The equation of state of the infinite-U Hubbard model on the honeycomb lattice

Spin-½ electrons move on an infinite two-dimensional lattice with sites A and B in each cell, and the operators c are projected so that no site is doubly occupied. Each cell's bonds, with the far end's cell offset in brackets, are A–B, B–A(1,0), B–A(0,1). Each site has three bonds.

  H = −Σ_bonds t T_ij,

with T_ij = Σ_σ (c†_iσ c_jσ + h.c.) and n_i = n_i↑ + n_i↓. Here t = 1. Let e(n) be the ground-state energy per site at n electrons per site. What do bounds on it prove about the chemical potential, the charge gap at n = 1/2 and phase separation?

Bounds are rounded outwards (lower ones down, upper ones up), and the lines' intercepts down; a tiny safety margin can shift even round values. Percentages come from the printed numbers.

Lower bounds come from Anderson's argument. In a symmetry-averaged state equivalent terms have equal means, so one cell of H − μ Σ n_i has the same mean as any cluster operator h with the same total coefficient for each type of term. That mean is at least the lowest level of h over all particle numbers. All sites are equivalent. The coefficients are optimized on the sites A00 B00 A01 B01 A10, and then on A01 B01 A02 B02 B10 A11 B11 A12 B12 A21, there with T_ij and S_i·S_j allowed on further pairs (S_i the spin at i), in 12 s a point. Sites are named by position, so B10 is site B of cell (1,0). Upper bounds are from mean-field states or strips in matrix-product states of bond dimension up to 64. The gap between the two is given relative to the energy that the upper bound gains over uncorrelated sites, filled at random. These have energy 0.

At n = 1/2, with sites numbered from 1 as listed, the coefficients on five sites, at μ = 0, round to
  h = −1.61(T_12 + T_25)/2 − 1.04 T_23 − 0.35 T_34.
With 0, 1, 2, … electrons the lowest levels are about 0.00, −1.56, −1.910, −1.910, −1.56, 0.00. The proved minimum gives e ≥ −1.9102/2 ≥ −0.956.

The table's other lower bounds, including all those on 10 sites, come from separate certificates that are not shown. Unless stated otherwise, what follows uses the better lower bound in each row. Each certificate holds at every density, as a line of slope μ below e(n).
n | lower bound, 5 sites | lower bound, 10 sites | upper bound | gap | the better bound's line
1/6 | −0.501 | −0.467 | −0.406 | 15% | −0.064 − 2.419n
1/4 | −0.698 | −0.632 | −0.546 | 16% | −0.246 − 1.545n
1/3 | −0.840 | −0.744 | −0.653 | 14% | −0.356 − 1.164n
1/2 | −0.956 | −0.855 | −0.787 | 8.6% | −0.806 − 0.098n
2/3 | −0.840 | −0.758 | −0.653 | 16% | −1.52 + 1.143n
3/4 | −0.698 | −0.638 | −0.546 | 17% | −1.948 + 1.746n
5/6 | −0.501 | −0.464 | −0.406 | 14% | −2.456 + 2.39n
Exactly, e(0) = 0.

Since e is convex, its slopes on either side of n lie between those of any chords to a lower and a higher density. The best chords give:
  n = 1/6: μ ≥ (−0.467 − 0)/(1/6) ≥ −2.81 and μ ≤ (−0.653 + 0.467)/(1/6) ≤ −1.11
  n = 1/4: μ ≥ (−0.632 − 0)/0.25 ≥ −2.53 and μ ≤ (−0.787 + 0.632)/0.25 ≤ −0.62
  n = 1/3: μ ≥ (−0.744 + 0.406)/(1/6) ≥ −2.03 and μ ≤ (−0.787 + 0.744)/(1/6) ≤ −0.25
  n = 1/2: μ ≥ (−0.855 + 0.653)/(1/6) ≥ −1.22 and μ ≤ (−0.653 + 0.855)/(1/6) ≤ 1.22
  n = 2/3: μ ≥ (−0.758 + 0.787)/(1/6) ≥ 0.17 and μ ≤ (−0.406 + 0.758)/(1/6) ≤ 2.12
  n = 3/4: μ ≥ (−0.638 + 0.787)/0.25 ≥ 0.59 and μ ≤ (−0.406 + 0.638)/(1/12) ≤ 2.79
  n = 5/6: μ ≥ (−0.464 + 0.653)/(1/6) ≥ 1.13
The charge gap at n = 1/2, the jump of the slope, is at most 1.22 + 1.22 = 2.44. Chords cannot show that it is positive.

If two densities coexist, e is linear between them. That rules out these pairs, and any that enclose them:
  0 and 1/3: mixed with weights 1/2 and 1/2, they have energy at least −0.372, but e(1/6) ≤ −0.406;
  1/3 and 2/3: mixed with weights 1/2 and 1/2, they have energy at least −0.751, but e(1/2) ≤ −0.787.

At a given μ the density minimizes e − μn. A line a + sn and a trial value Φ of e − μn then require a + (s − μ)n ≤ Φ.
  At μ = −1.5 the state with n = 1/4 reaches −0.171, so n ≥ (−0.171 + 0.064)/(−2.419 + 1.5) ≥ 0.11 and n ≤ (−0.171 + 0.806)/(−0.098 + 1.5) ≤ 0.46.
  At μ = −0.5 the state with n = 1/2 reaches −0.537, so n ≥ (−0.537 + 0.246)/(−1.545 + 0.5) ≥ 0.27 and n ≤ (−0.537 + 1.520)/(1.143 + 0.5) ≤ 0.60.
  At μ = 0.5 the state with n = 1/2 reaches −1.037, so n ≥ (−1.037 + 0.356)/(−1.164 − 0.5) ≥ 0.40 and n ≤ (−1.037 + 1.948)/(1.746 − 0.5) ≤ 0.74.
  At μ = 1.5 the state with n = 3/4 reaches −1.671, so n ≥ (−1.671 + 0.806)/(−0.098 − 1.5) ≥ 0.54 and n ≤ (−1.671 + 2.456)/(2.39 − 1.5) ≤ 0.89.